Uncertainty principles compared for a three-term power-law potential in three dimensions

(a) A particle in three dimensions has H = −∇² + V with V = 4r³ + 2r² − 10/r (ħ²/2m = 1). E₀ is its lowest energy. Find which inequalities for the kinetic energy T bound E₀, and how well.
(b) As in (a), with V = 4r³ + 9r² − 10/r.

Bounds are rounded outwards (lower ones down, upper ones up). Gaps and percentages come from the rounded numbers as printed.

(a) The ground state has no node, so work among radial states. Here ∇²ψ = ψ″ + 2ψ′/r, with weight r².

The radial field r^q has divergence (q + 2)r^(q − 1), so Cauchy–Schwarz gives 4T⟨r^(2q)⟩ ≥ (q + 2)²⟨r^(q − 1)⟩². The power means ⟨r^k⟩^(1/k) grow with k.

Hardy, q = −1. T ≥ (1/4)⟨1/r²⟩, so H ≥ U = 4r³ + 2r² − 10/r + 1/(4r²), and
  r²(U + 100) = 4r⁵ + 2r⁴ + 100r² − 10r + 1/4 = 100(r − 1/20)² + 4r⁵ + 2r⁴ ≥ 0
gives E₀ ≥ −100.

Coulomb, q = 0. With s = 1/⟨1/r⟩, T ≥ 1/s², while ⟨r³⟩ ≥ s³, ⟨r²⟩ ≥ s² and ⟨1/r⟩ = 1/s. So ⟨H⟩ ≥ F = 4s³ + 2s² − 10/s + 1/s², and
  s²(F + 25) = 4s⁵ + 2s⁴ + 25s² − 10s + 1 = 25(s − 1/5)² + 4s⁵ + 2s⁴ ≥ 0
gives E₀ ≥ −25.

Heisenberg, q = 1. With s = √⟨r²⟩, T ≥ 9/(4s²). But ⟨1/r⟩ ≥ 1/s points the wrong way for −10/r, so the minimum of 4s³ + 2s² − 10/s + 9/(4s²), about −10.41, is not shown to be a bound. Numerically it lies above E₀.

Sharing T. A share α holds off the attraction, as αT − 10⟨1/r⟩ ≥ −25/α by q = 0, and the rest uses q = 1, with s = √⟨r²⟩ and T ≥ 9/(4s²). The best share is near 0.99. For α = 49/50 the rest is at least F = 4s³ + 2s² + 9/(200s²), and
  s²(F − 2/3) = 4s⁵ + 2s⁴ − 2s²/3 + 9/200 = s(s − 1/3)²(4s² + 14s/3 + 8/3) + (16/27)(s − 1/4)² + 43/5400 ≥ 0
gives E₀ ≥ −1250/49 + 2/3 = −3652/147 > −24.844.

Upper bound. The mean energy of any trial state is at least E₀. The state ψ = e^(−ar) has ⟨rⁿ⁺¹⟩/⟨rⁿ⟩ = (n + 3)/(2a), and kinetic energy a². So ⟨H⟩ = a² + 30/a³ + 6/a² − 10a, which has a minimum near a = 5.11, and a = 31/6 gives E₀ ≤ 961/36 + 6480/29791 + 216/961 − 155/3 < −24.529.

A more flexible state does better. Take ψ = (1 − r/2)φ with φ = e^(−9r/2), so that ψ′/φ = 9r/4 − 5. Averaging over the normalized φ², ⟨rⁿ⁺¹⟩/⟨rⁿ⟩ = (n + 3)/9, so ⟨1/r⟩ = 9/2, ⟨r⟩ = 1/3, ⟨r²⟩ = 4/27, ⟨r³⟩ = 20/243, ⟨r⁴⟩ = 40/729 and ⟨r⁵⟩ = 280/6561. Then
  norm = ⟨r²/4 − r + 1⟩ = 1/27 − 1/3 + 1 = 19/27
  kinetic = ⟨81r²/16 − 45r/2 + 25⟩ = 3/4 − 15/2 + 25 = 73/4
  potential = ⟨r⁵ − 7r⁴/2 + 2r³ + 2r² − 5r/2 + 10 − 10/r⟩ = 280/6561 − 140/729 + 40/243 + 8/27 − 5/6 + 10 − 45 = −466117/13122
and E₀ ≤ (73/4 − 466117/13122)/(19/27) < −24.544.

So −24.844 ≤ E₀ ≤ −24.544, a gap of 1.1% of the kinetic energy (26.1). Numerically (uncertified) E₀ ≈ −24.5459. On the same scale the lower bounds −100.000, −25.000 and −24.844 miss it by 289%, 1.7% and 1.1%, and the upper bounds −24.529 and −24.544 by 0.065% and 0.0073%.

(b) Hardy, q = −1. T ≥ (1/4)⟨1/r²⟩, so H ≥ U = 4r³ + 9r² − 10/r + 1/(4r²), and
  r²(U + 100) = 4r⁵ + 9r⁴ + 100r² − 10r + 1/4 = 100(r − 1/20)² + 4r⁵ + 9r⁴ ≥ 0
gives E₀ ≥ −100.

Coulomb, q = 0. With s = 1/⟨1/r⟩, T ≥ 1/s², while ⟨r³⟩ ≥ s³, ⟨r²⟩ ≥ s² and ⟨1/r⟩ = 1/s. So ⟨H⟩ ≥ F = 4s³ + 9s² − 10/s + 1/s², and
  s²(F + 25) = 4s⁵ + 9s⁴ + 25s² − 10s + 1 = 25(s − 1/5)² + 4s⁵ + 9s⁴ ≥ 0
gives E₀ ≥ −25.

Heisenberg, q = 1. With s = √⟨r²⟩, T ≥ 9/(4s²). But ⟨1/r⟩ ≥ 1/s points the wrong way for −10/r, so the minimum of 4s³ + 9s² − 10/s + 9/(4s²), about −9.245, is not shown to be a bound. Numerically it lies above E₀.

Sharing T. A share α holds off the attraction, as αT − 10⟨1/r⟩ ≥ −25/α by q = 0, and the rest uses q = 1, with s = √⟨r²⟩ and T ≥ 9/(4s²). The best share is near 0.97. For α = 24/25 the rest is at least F = 4s³ + 9s² + 9/(100s²), and
  s²(F − 23/12) = 4s⁵ + 9s⁴ − 23s²/12 + 9/100 = (s − 3/10)²(4s³ + 57s²/5 + 162s/25 + 103/250) + (8/15)(s − 63/200)² ≥ 0
gives E₀ ≥ −625/24 + 23/12 = −193/8 > −24.13.

Upper bound. The state ψ = e^(−ar) has ⟨rⁿ⁺¹⟩/⟨rⁿ⟩ = (n + 3)/(2a), and kinetic energy a². So ⟨H⟩ = a² + 30/a³ + 27/a² − 10a, which has a minimum near a = 5.25, and a = 16/3 gives E₀ ≤ 256/9 + 405/2048 + 243/256 − 160/3 < −23.74.

So −24.13 ≤ E₀ ≤ −23.74, a gap of 1.4% of the kinetic energy (27.3). Numerically (uncertified) E₀ ≈ −23.795. On the same scale the lower bounds −100.00, −25.00 and −24.13 miss it by 279%, 4.4% and 1.2%, and the upper by 0.20%.